H₆⁵⁺ as a chain of three pairs, lowest δ state: a lower bound from the local energy of a combination of Slater functions

An electron moves around these fixed nuclei, with positions (x, y, z) in bohr:
  1: charge 1 at (0, 0, −10.44)
  2: charge 1 at (0, 0, −6.84)
  3: charge 1 at (0, 0, −1.8)
  4: charge 1 at (0, 0, 1.8)
  5: charge 1 at (0, 0, 6.84)
  6: charge 1 at (0, 0, 10.44)
E is the lowest level that is odd in x and y. In atomic units, without the constant repulsion between the nuclei, H = −∇²/2 + V, where V is the sum over the nuclei of −(charge)/(distance from the nucleus). The lowest such state is χ = xy times a positive function, as it has no nodes beyond those that its symmetry forces. Since ∇²χ = 0, ∇²(χf) = χΔf, where Δf = ∇²f + 2∇χ·∇f/χ.
A variational calculation with many Gaussians gives E ≈ −0.6293 (computed). The task is to prove a lower bound without a basis set.

Terms that are alike share a coefficient, and are written as sums:
  Σ is over all the nuclei
  Σ_A is over nuclei 1 and 6
  Σ_B is over nuclei 2 and 5
  Σ_C is over nuclei 3 and 4
  Σ_K is over the pairs (1, 2) and (6, 5), 3.6 apart
  Σ_L is over the pair (3, 4), 3.6 apart
  Σ_M is over the pairs (2, 3) and (5, 4), 5.0 apart
Inside a sum, a is the electron's distance from the first nucleus and b from the second. So |∇a| = 1 and Δa = 6/a, and c = ∇a·∇b is the cosine of the angle between the directions to the two nuclei. Also r² = x² + y² + z².

For a positive function P, which may have cusps but no kink across a surface, the local energy of φ = χP is
  W = Hφ/φ = V − ΔP/(2P).
For any state ψ of this symmetry, integration by parts gives ⟨ψ|H − W|ψ⟩ = ∫|∇ψ − ψ∇φ/φ|²/2 ≥ 0, so E ≥ inf W (Barta's inequality). If P is a linear combination of fixed functions, W ≥ a given bound is one linear constraint on the coefficients for each point, so the best bound comes from linear programs, and needs no integrals. Only a few constraints are active. Adding a multiple of f to P changes W at the rate ((V − W)f − Δf/2)/P. The sum of these rates, weighted by the active constraints' Lagrange multipliers, is the rate at which the best bound starts to change, so it gives the coefficient's sign. The exception is an f that outgrows P far away, as a negative coefficient would then make P negative. Limits are for ε → 0⁺. Where W diverges, the constraint is that its leading coefficient is not negative, and the rates are those of that coefficient. The rates use the printed coefficients. Multipliers and optimized values are only computed. The multipliers add up to 1, apart from those where W diverges, and negligible ones are left out. “Proved” means that P > 0 and W ≥ the bound were verified for all configurations by interval arithmetic on boxes, with 1/r as a coordinate far away, and with each pole bounded through its coefficient. Proved bounds are rounded down, and the gaps and their percentages come from the bounds and E as printed.

Far away, W tends to −k²/2 if P falls off as exp(−kr), so the bound can only approach E if k ≤ √(−2E) ≈ 1.12. Start with equal orbitals on all the nuclei, P = Σ(exp(−a)). At a nucleus, W has a pole with coefficient 3/P minus the charge. For one nucleus of each kind:
  nucleus 1: P ≈ 1.028, coefficient 1.918
  nucleus 2: P ≈ 1.034, coefficient 1.901
  nucleus 3: P ≈ 1.034, coefficient 1.901
No pole is negative, and E ≥ −0.738 is proved, which leaves a gap of 0.11 to the computed E. W is lowest at (5.6, 0, 3.8), 5.9 from nucleus 4, which is constraint (1).

Each new term comes from a scan of simple ones, with exponents and constants sized from the variational calculation. Every candidate in turn is added, with all the coefficients roughly optimized, and is set aside if that fails or makes them very large. One of the rest is picked by how close its bound comes to the computed E, with a penalty for a long formula. The other candidates shown are sampled afterwards, favouring those that gain, but leaving out any that beat it or nearly tie. Pairs of the candidates shown are tried too, though some may be skipped. A pair is kept only if it looks clearly better than those tried that include the term picked and have no tiny coefficient. The search also tries dropping a term that it added earlier. These tries are reported only when they are adopted.

Round 1. About 90 candidates are tried for a term βf, including these:
  f = Σ_C(a² exp(−a)), Δf = Σ_C((14 − 10a + a²) exp(−a)). It outgrows P far away, so β ≥ 0.
  f = Σ_L(exp(−b)/(10 + a) + exp(−a)/(10 + b)), Δf = Σ_L((−6/(a(10 + b)) + 1/(10 + b) − 6/(b(10 + b)²) + 2c/(10 + b)² + 2/(10 + b)³) exp(−a) + (−6/(b(10 + a)) + 1/(10 + a) − 6/(a(10 + a)²) + 2c/(10 + a)² + 2/(10 + a)³) exp(−b)).
  f = Σ_M(a exp(−b)), Δf = Σ_M((6/a − 6a/b + a − 2c) exp(−b)). It outgrows P far away, so β ≥ 0.
  f = Σ_K(a exp(−b)), Δf = Σ_K((6/a − 6a/b + a − 2c) exp(−b)). It outgrows P far away, so β ≥ 0.
  f = Σ_L((a + b)² exp(−0.5a − 0.5b)), Δf = Σ_L((12(a + b)/a − 3(a + b)²/a + 12(a + b)/b − 3(a + b)²/b + 4(1 + c) − 4(1 + c)(a + b) + 0.5(1 + c)(a + b)²) exp(−0.5a − 0.5b)). It outgrows P far away, so β ≥ 0.
  f = Σ_A(a exp(−a)), Δf = Σ_A((6/a − 8 + a) exp(−a)). It outgrows P far away, so β ≥ 0.
With all the coefficients optimized again:
  f | rate at (1) | best β | bound
  Σ_C(a² exp(−a)) | 3.3 | 0.067 | −0.696
  Σ_L(exp(−b)/(10 + a) + exp(−a)/(10 + b)) | −0.00076 | −6.7 | −0.731
  Σ_M(a exp(−b)) | 0.16 | 0.047 | −0.735
  Σ_K(a exp(−b)) | 0.18 | 0.011 | −0.736
  Σ_L((a + b)² exp(−0.5a − 0.5b)) | 4.5 | 0.029 | −0.716
  Σ_A(a exp(−a)) | −0.017 | no gain (meaning under about 1% of what is left to gain)
Keep Σ_C(a² exp(−a)), so that P = Σ(exp(−a)) + β Σ_C(a² exp(−a)).
With β = 0.06, E ≥ −0.697 is proved, which leaves a gap of 0.068.
At the optimum, the active constraint is:
  (1) (2.58, 0, 4.35), 3.6 from nuclei 4 and 5: multiplier 1

Round 2. About 90 candidates are tried for a term γf, including these:
  f = Σ_M(ab exp(−0.75a − 0.75b)), Δf = Σ_M((6a/b + 6b/a − 6a − 6b + 2c + 1.125ab − 1.5ac − 1.5bc + 1.125abc) exp(−0.75a − 0.75b)).
  f = Σ_M((a − b) exp(−a)), Δf = Σ_M((6/a − 6/b − 8 + 6b/a + a − b + 2c) exp(−a)).
  f = Σ_L(exp(−b)/(10 + a) + exp(−a)/(10 + b)).
  f = Σ_M(exp(−0.75a − 0.75b)), Δf = Σ_M((−4.5/a − 4.5/b + 1.125 + 1.125c) exp(−0.75a − 0.75b)).
With all the coefficients optimized again:
  f | rate at (1) | best γ | bound
  Σ_M(ab exp(−0.75a − 0.75b)) | 0.23 | 0.15 | −0.678
  Σ_M((a − b) exp(−a)) | 0.33 | 0.12 | −0.673
  Σ_L(exp(−b)/(10 + a) + exp(−a)/(10 + b)) | −0.00079 | −2.7 | −0.694
  Σ_M(exp(−0.75a − 0.75b)) | 0.020 | 1.7 | −0.687
Keep Σ_M((a − b) exp(−a)), so that P = Σ(exp(−a)) + β Σ_C(a² exp(−a)) + γ Σ_M((a − b) exp(−a)).
With γ = 0.1 and β = 0.055, E ≥ −0.674 is proved, which leaves a gap of 0.045.
At the optimum, the active constraints are:
  (1) (2.88, 0, 0), 3.4 from nuclei 3 and 4: multiplier 0.92
  (2) (4.1, 0, 4.5), 4.7 from nucleus 5: multiplier 0.08

Round 3. So far k = 1. Try other values in P = Σ(exp(−ka)) + β Σ_C(a² exp(−ka)) + γ Σ_M((a − b) exp(−ka)), optimizing the coefficients for each:
  k = 0.8: −0.677
  k = 0.89: −0.679
  k = 0.97: −0.676
  k = 1: −0.673
  k = 1.1: −0.713
So k stays at 1.

Round 4. About 90 candidates are tried for a term δf, including these:
  f = Σ_K((a − b) exp(−a)), Δf = Σ_K((6/a − 6/b − 8 + 6b/a + a − b + 2c) exp(−a)).
  f = Σ_L(ab exp(−0.75a − 0.75b)), Δf = Σ_L((6a/b + 6b/a − 6a − 6b + 2c + 1.125ab − 1.5ac − 1.5bc + 1.125abc) exp(−0.75a − 0.75b)).
  f = Σ_C(a exp(−3a)), Δf = Σ_C((6/a − 24 + 9a) exp(−3a)).
  f = Σ_L(b exp(−a) + a exp(−b)), Δf = Σ_L((6/b − 6b/a + b − 2c) exp(−a) + (6/a − 6a/b + a − 2c) exp(−b)).
With all the coefficients optimized again:
  f | rates at (1), (2) | weighted sum | best δ | bound
  Σ_K((a − b) exp(−a)) | −0.00067, −0.0075 | −0.0012 | no gain
  Σ_L(ab exp(−0.75a − 0.75b)) | 0.14, −0.023 | 0.13 | 0.049 | −0.669
  Σ_C(a exp(−3a)) | −0.0037, −0.00016 | −0.0034 | −1.9 | −0.669
  Σ_L(b exp(−a) + a exp(−b)) | −0.24, 0.018 | −0.22 | −0.035 | −0.667
Keep Σ_L(b exp(−a) + a exp(−b)), so that P = Σ(exp(−a)) + β Σ_C(a² exp(−a)) + γ Σ_M((a − b) exp(−a)) + δ Σ_L(b exp(−a) + a exp(−b)).
With δ = −0.04, γ = 0.13 and β = 0.08, E ≥ −0.669 is proved, which leaves a gap of 0.040.

Round 5. About 90 candidates are tried for a term ηf, including these:
  f = Σ_L(exp(−1.5a − 1.5b)), Δf = Σ_L((−9/a − 9/b + 4.5 + 4.5c) exp(−1.5a − 1.5b)).
  f = Σ_K(a exp(−b)).
  f = Σ_C(a² exp(−3a)), Δf = Σ_C((14 − 30a + 9a²) exp(−3a)).
  f = Σ_M(exp(−a)/(10 + b)), Δf = Σ_M((−6/(a(10 + b)) + 1/(10 + b) − 6/(b(10 + b)²) + 2c/(10 + b)² + 2/(10 + b)³) exp(−a)).
  f = Σ_M(exp(−0.5a − 0.5b)), Δf = Σ_M((−3/a − 3/b + 0.5 + 0.5c) exp(−0.5a − 0.5b)).
  f = Σ_B(exp(−a)/(10 + a)), Δf = Σ_B((−6/(a(10 + a)) + 1/(10 + a) − 6/(a(10 + a)²) + 2/(10 + a)² + 2/(10 + a)³) exp(−a)).
  f = Σ_M(exp(−0.5a − 0.5b)/(a + b)), Δf = Σ_M((−3/(a(a + b)) − 3/(b(a + b)) + 0.5(1 + c)/(a + b) − 6/(a(a + b)²) − 6/(b(a + b)²) + 2(1 + c)/(a + b)² + 4(1 + c)/(a + b)³) exp(−0.5a − 0.5b)).
With all the coefficients optimized again:
  f | best η | bound
  Σ_L(exp(−1.5a − 1.5b)) | no gain
  Σ_K(a exp(−b)) | no gain
  Σ_C(a² exp(−3a)) | −1.3 | −0.666
  Σ_M(exp(−a)/(10 + b)) | 4.6 | −0.665
  Σ_M(exp(−0.5a − 0.5b)) | 1.3 | −0.661
  Σ_B(exp(−a)/(10 + a)) | 3.4 | −0.666
  Σ_M(exp(−0.5a − 0.5b)/(a + b)) | 1.8 | −0.666
Keep Σ_M(exp(−0.5a − 0.5b)), so that P = Σ(exp(−a)) + β Σ_C(a² exp(−a)) + γ Σ_M((a − b) exp(−a)) + δ Σ_L(b exp(−a) + a exp(−b)) + η Σ_M(exp(−0.5a − 0.5b)).
With η = 1, δ = −0.13, γ = 0.1 and β = 0.07, E ≥ −0.662 is proved, which leaves a gap of 0.033.

In all, P = Σ(exp(−a)) + 0.07 Σ_C(a² exp(−a)) + 0.1 Σ_M((a − b) exp(−a)) − 0.13 Σ_L(b exp(−a) + a exp(−b)) + Σ_M(exp(−0.5a − 0.5b))
gives E ≥ −0.662. The gap is 5.2% of the binding energy, −E.